Moment hierarchy for the spin-1/2 XYZ model on a bond-depleted triangular lattice, J = (1, 0.5, 0.3, −0.4), η = 0.5, Δ = 0.4

Spins 1/2 with Pauli matrices X, Y, Z sit on an infinite triangular lattice with 1/12 of its bonds removed. Its 2D cell has four sites (A1, A2, B, C), and A1(1,0) is A1 shifted by (1,0) cells. Each cell's eleven bonds form four symmetry classes:
class 1, J₁ = 1: A1–A1(1,0), A2–A2(1,0) (making chains)
class 2, J₂ = 0.5: B–B(1,0) (making chains)
class 3, J₃ = 0.3: A1–C, A1–C(1,0), A2–C, A2–C(−1,0) (making one-dimensional strands)
class 4, J₄ = −0.4: A1–B, A1–B(1,0), A2–B(0,−1), A2–B(−1,−1) (making one-dimensional strands)
H = Σ J (XᵢXⱼ + η YᵢYⱼ + Δ ZᵢZⱼ) counts each bond once, with η = 0.5 and Δ = 0.4. Bound the ground-state energy per site, e.

Bounds and proved ranges are rounded outwards (lower ends down, upper ends up). Gaps and percentages come from the printed numbers.

Let x₁, x₂, x₃, x₄ be the means of ⟨XX⟩ over each class, y₁, y₂, y₃, y₄ those of ⟨YY⟩ over each class and z₁, z₂, z₃, z₄ those of ⟨ZZ⟩ over each class. Then e = 0.5 x₁ + 0.125 x₂ + 0.3 x₃ − 0.4 x₄ + 0.25 y₁ + 0.0625 y₂ + 0.15 y₃ − 0.2 y₄ + 0.2 z₁ + 0.05 z₂ + 0.12 z₃ − 0.16 z₄. One bond splits into blocks with ZZ = −1 and 1, with levels −1.9, 1.1, −0.1, 0.9 in class 1; −0.95, 0.55, −0.05, 0.45 in class 2; −0.57, 0.33, −0.03, 0.27 in class 3; −0.44, 0.76, −0.36, 0.04 in class 4. Term by term, e ≥ −(1/2) × 1.9 − (1/4) × 0.95 − 0.57 − 0.44 = −2.1975.

Any state bounds e from above. These repeat a unit along the given cell vectors, perhaps with commuting or disjoint gates on top, so that interval arithmetic can evaluate them on the infinite lattice.
optimized unit | repeated by | e ≤
eight unentangled spins | (2,0) (1,−1) | −0.6330
eight spins with 22 commuting gates exp(−iθSᶻSᶻ), one a bond, in local axes | (2,0) (1,−1) | −0.7445
one 13-site and one 11-site cluster | (4,−1) (2,1) | −0.7382
one 13-site and one 11-site cluster joined by five 4-site gates | (6,0) (0,1) | −0.7571

The matrix ⟨P†Q⟩ over any list of operators is positive semidefinite in every state. A ground state averaged over symmetries keeps its energy, so entries can be equated under translations and 4 point operations, and many vanish or coincide by spin symmetries and time reversal. Optimizing over the remaining entries, or moments, is a semidefinite program, whose dual certificate is verified in interval arithmetic. Lists are centred on A1, B and C, with 1 included, and reach is the sum of an operator's sites' distances from the centre, in bonds. For example, with A1, A1(1,0), C, B as sites 0 to 3, the matrix's real part includes
P \ Q | X₀ | X₁ | X₂ | iZ₀Y₂ | iZ₀Y₃
X₀ | 1 | x₁ | x₃ | y₃ | y₄
X₁ | x₁ | 1 | ⟨X₁X₂⟩ | 0 | 0
X₂ | x₃ | ⟨X₁X₂⟩ | 1 | −z₃ | 0
iZ₀Y₂ | y₃ | 0 | −z₃ | 1 | ⟨Y₂Y₃⟩
iZ₀Y₃ | y₄ | 0 | 0 | ⟨Y₂Y₃⟩ | 1

rung | operators added (how many at each centre) | moments | e ≥ | relative gap to −0.7571 | seconds
1 | X, Y, Z to reach 1 (21+21+15); H's own bond strings to reach 1 (18+18+12) | 45 | −0.9472 | 25% | <0.1
2 | X, Y, Z to reach 2 (57+57+51); H's own bond strings to reach 3 (81+90+66) | 1065 | −0.9143 | 21% | 0.6
3 | other Pauli strings on bonds to reach 2 (66+72+36) | 1287 | −0.8870 | 17% | 0.9
4 | X, Y, Z to reach 8 (651+651+645); other Pauli strings on bonds to reach 4 (234+228+204) | 4485 | −0.8593 | 13% | 39

Starting from rung 3's −0.8870, each group of operators is either dropped or extended by one shell, and the extensions' gains were used to choose rung 4:
operators | e ≥ if dropped | next reach (how many) | moments | e ≥ if extended
X, Y, Z | −0.9143 | 3 (111+111+105) | 1425 | −0.8705
H's own bond strings | −0.8934 | 4 (117+114+102) | 1794 | −0.8870
other Pauli strings on bonds | −0.9143 | 3 (162+180+132) | 2301 | −0.8710
Of the extensions that were run, that of X, Y, Z gains most, 0.0165 or 13% of that rung's gap.

Rung 4 raises the −2.1975 found by hand to −0.8593, with a separate certificate that isn't printed. So −0.8593 ≤ e ≤ −0.7571, which is 0.1241 to 0.2263 below the unentangled state's −0.6330. Diagonalizing 16 sites with periods (4,0) (0,1) gives an uncertified −0.8368. Minimizing and maximizing a mean under rung 3 and e ≤ −0.7571 bounds it too.
symmetry-averaged mean | rung 4, uncertified | best trial state | proved range
x₁ | −0.714 | −0.808 | −0.979 to −0.260
x₂ | −0.716 | −0.828 | ≤ 0.262
x₃ | −0.142 | −0.033 | not run
x₄ | 0.130 | 0.002 | not run
y₁ | −0.479 | −0.395 | not run
y₂ | −0.461 | −0.397 | not run
y₃ | −0.136 | −0.057 | not run
y₄ | 0.057 | 0.014 | not run
z₁ | −0.465 | −0.390 | not run
z₂ | −0.451 | −0.390 | not run
z₃ | −0.129 | −0.040 | not run
z₄ | 0.038 | 0.010 | −0.260 to 0.325
XX on A1–A2(1,0) (2 steps) | 0.258 | not run | −0.957 to 0.959
XX on A1–B(−1,0) (2 steps) | −0.328 | not run | −0.729 to 0.453
XX on A1–A2(−1,0) (3 steps) | 0.121 | not run | −0.977 to 0.977
XX on A1–B(0,−1) (3 steps) | 0.084 | not run | not run
XX on A1–A1(0,1) (4 steps) | 0.250 | not run | not run

At other values of Δ, rung 3 and a state with commuting gates, its repeating unit and angles chosen afresh for each row, give these bounds, beside some of the rung's uncertified means:
Δ | e ≥ | e ≤ | relative gap | z₁ | z₂ | z₃ | z₄ | XX on A1–A2(1,0)
−0.2 | −0.7008 | −0.6523 | 7.4% | −0.40 | −0.33 | 0.01 | −0.08 | 0.19
0 | −0.7531 | −0.6716 | 12% | −0.47 | −0.44 | −0.06 | −0.03 | 0.22
0.2 | −0.8166 | −0.7037 | 16% | −0.49 | −0.48 | −0.09 | 0.01 | 0.24
0.6 | −0.9632 | −0.7918 | 22% | −0.54 | −0.54 | −0.13 | 0.05 | 0.23
0.8 | −1.0465 | −0.8257 | 27% | −0.58 | −0.58 | −0.14 | 0.07 | 0.19
1.2 | −1.2364 | −0.9820 | 26% | −0.67 | −0.66 | −0.15 | 0.11 | 0.09